Gap at charge neutrality of a Dirac cone in a square superlattice with plane group p4

In the infinite plane, H = σ·p + U + mσz with p = −i∇ and

U = −0.3 C₁ + 0.1 C₂
m = 0.1
C₁ = cos x + cos y
C₂ = cos(2x − y) + cos(x + 2y)

The coordinates are the phases of the reciprocal basis vectors b₁ and b₂, the second anticlockwise of the first, and energies are in units of ħ|b₁| times the cone's velocity. Reciprocal vectors G = (h, j) have integer entries, and |G|² = h² + j². Number the bands in order as …, −1, 1, …, continuing from the bare cones. Bound Δ = min E₁(k) − max E₋₁(k).

Bounds, including those on ‖W‖ and |k| below, are rounded outwards (lower ones down, upper ones up). Percentages and bounds on Δ come from the printed numbers.

Subdivision bounds the two entries of W = U + mσz: −0.37 ≤ 0.1 − 0.3 C₁ + 0.1 C₂ ≤ 0.57 and −0.57 ≤ −0.1 − 0.3 C₁ + 0.1 C₂ ≤ 0.37. So ‖W‖ ≤ 0.57.

H has no lowest level, so a truncated matrix A gives no bound by itself. In the window |E| < 0.6, and for |k| ≤ 0.708, an omitted wave keeps a margin d = |G| − 0.708 − 0.57 − 0.6. If every d is positive, the omitted block of H − E has an inverse between ±1/d, even while W is being switched on. So by the Schur complement, with N states kept, bands −1 and 1 lie between levels N/2 and N/2 + 1 of A − R and the same levels of A + R, where R = Σ W|p⟩⟨p|W/d over the omitted states. A bound counts only if it falls inside the window. Where a coarse search puts the edges:

states | least d | E₋₁ at Γ, in A | certified | E₁ at Γ, in A | certified
18 | (√4 − 0.708) − 1.17 ≈ 0.12 | −0.0822 | [−0.123, −0.041] | 0.0822 | [0.041, 0.123]
42 | (√8 − 0.708) − 1.17 ≈ 0.95 | −0.0818 | [−0.0825, −0.0810] | 0.0818 | [0.0810, 0.0825]
90 | (√16 − 0.708) − 1.17 ≈ 2.12 | −0.08170 | [−0.08171, −0.08170] | 0.08170 | [0.08170, 0.08171]

In A, E₋₁ is too low with 18 or 42 states, and E₁ is too high with 18 or 42 states. The lattice's symmetries, with the spin turned to match, leave 1/4 of the zone, a triangle with corners Γ = (0, 0), M = (1/2, 1/2) and M′ = (1/2, −1/2).

k | bare cones | E₋₁ | E₁
Γ | 0, 0 | [−0.082, −0.081] | [0.081, 0.082]
(1/2, 0) | −0.50, 0.50 | [−0.437, −0.436] | [0.436, 0.437]
M | −0.71, 0.71 | [−0.517, −0.516] | [0.516, 0.517]

A is affine in k. On a triangle, the top Ritz value of A + R in the centre's states up to band −1 is convex, and so greatest at a corner. Six triangles give E₋₁ ≤ −0.033:

corners | top Ritz value there
Γ, (1/4, 0), (1/4, −1/4) | −0.033, −0.216, −0.297
Γ, (1/4, 1/4), (1/4, 0) | −0.033, −0.297, −0.216
(1/4, −1/4), (1/2, 0), M′ | −0.307, −0.379, −0.478
(1/4, 0), (1/4, 1/4), (1/2, 0) | −0.232, −0.273, −0.424
(1/4, 0), (1/2, 0), (1/4, −1/4) | −0.232, −0.424, −0.273
(1/4, 1/4), M, (1/2, 0) | −0.307, −0.478, −0.379

For E₁, add to A − R a large multiple of the projector on the centre's states up to band −1. By its rank, the least eigenvalue is still at most the level that bounds E₁. That is concave, and so least at a corner. Six triangles give E₁ ≥ 0.033:

corners | least eigenvalue there
Γ, (1/4, 0), (1/4, −1/4) | 0.033, 0.216, 0.296
Γ, (1/4, 1/4), (1/4, 0) | 0.033, 0.296, 0.216
(1/4, −1/4), (1/2, 0), M′ | 0.307, 0.378, 0.478
(1/4, 0), (1/4, 1/4), (1/2, 0) | 0.232, 0.273, 0.424
(1/4, 0), (1/2, 0), (1/4, −1/4) | 0.232, 0.424, 0.273
(1/4, 1/4), M, (1/2, 0) | 0.307, 0.478, 0.378

Conversely, E₋₁ ≥ −0.081709 at Γ and E₁ ≤ 0.081709 there too, so Δ ≤ 0.163418. The slack is the distance to that, as a share of its size. Now bisect the worst cell repeatedly, each half keeping its parent's bound if that is better.

triangles | max E₋₁ ≤ | min E₁ ≥ | Δ ≥ | slack | time
6 + 6 | −0.033 | 0.033 | 0.066 | 60% | 0.2 s
24 + 24 | −0.08135 | 0.08135 | 0.16270 | 0.44% | 0.99 s
100 + 100 | −0.081701 | 0.081701 | 0.163402 | 0.0098% | 4.0 s

So 0.163402 ≤ Δ ≤ 0.163418. Discarding the cells whose bounds rule them out puts the maximum within 0.002 of Γ and the minimum within 0.002 of Γ, up to symmetry.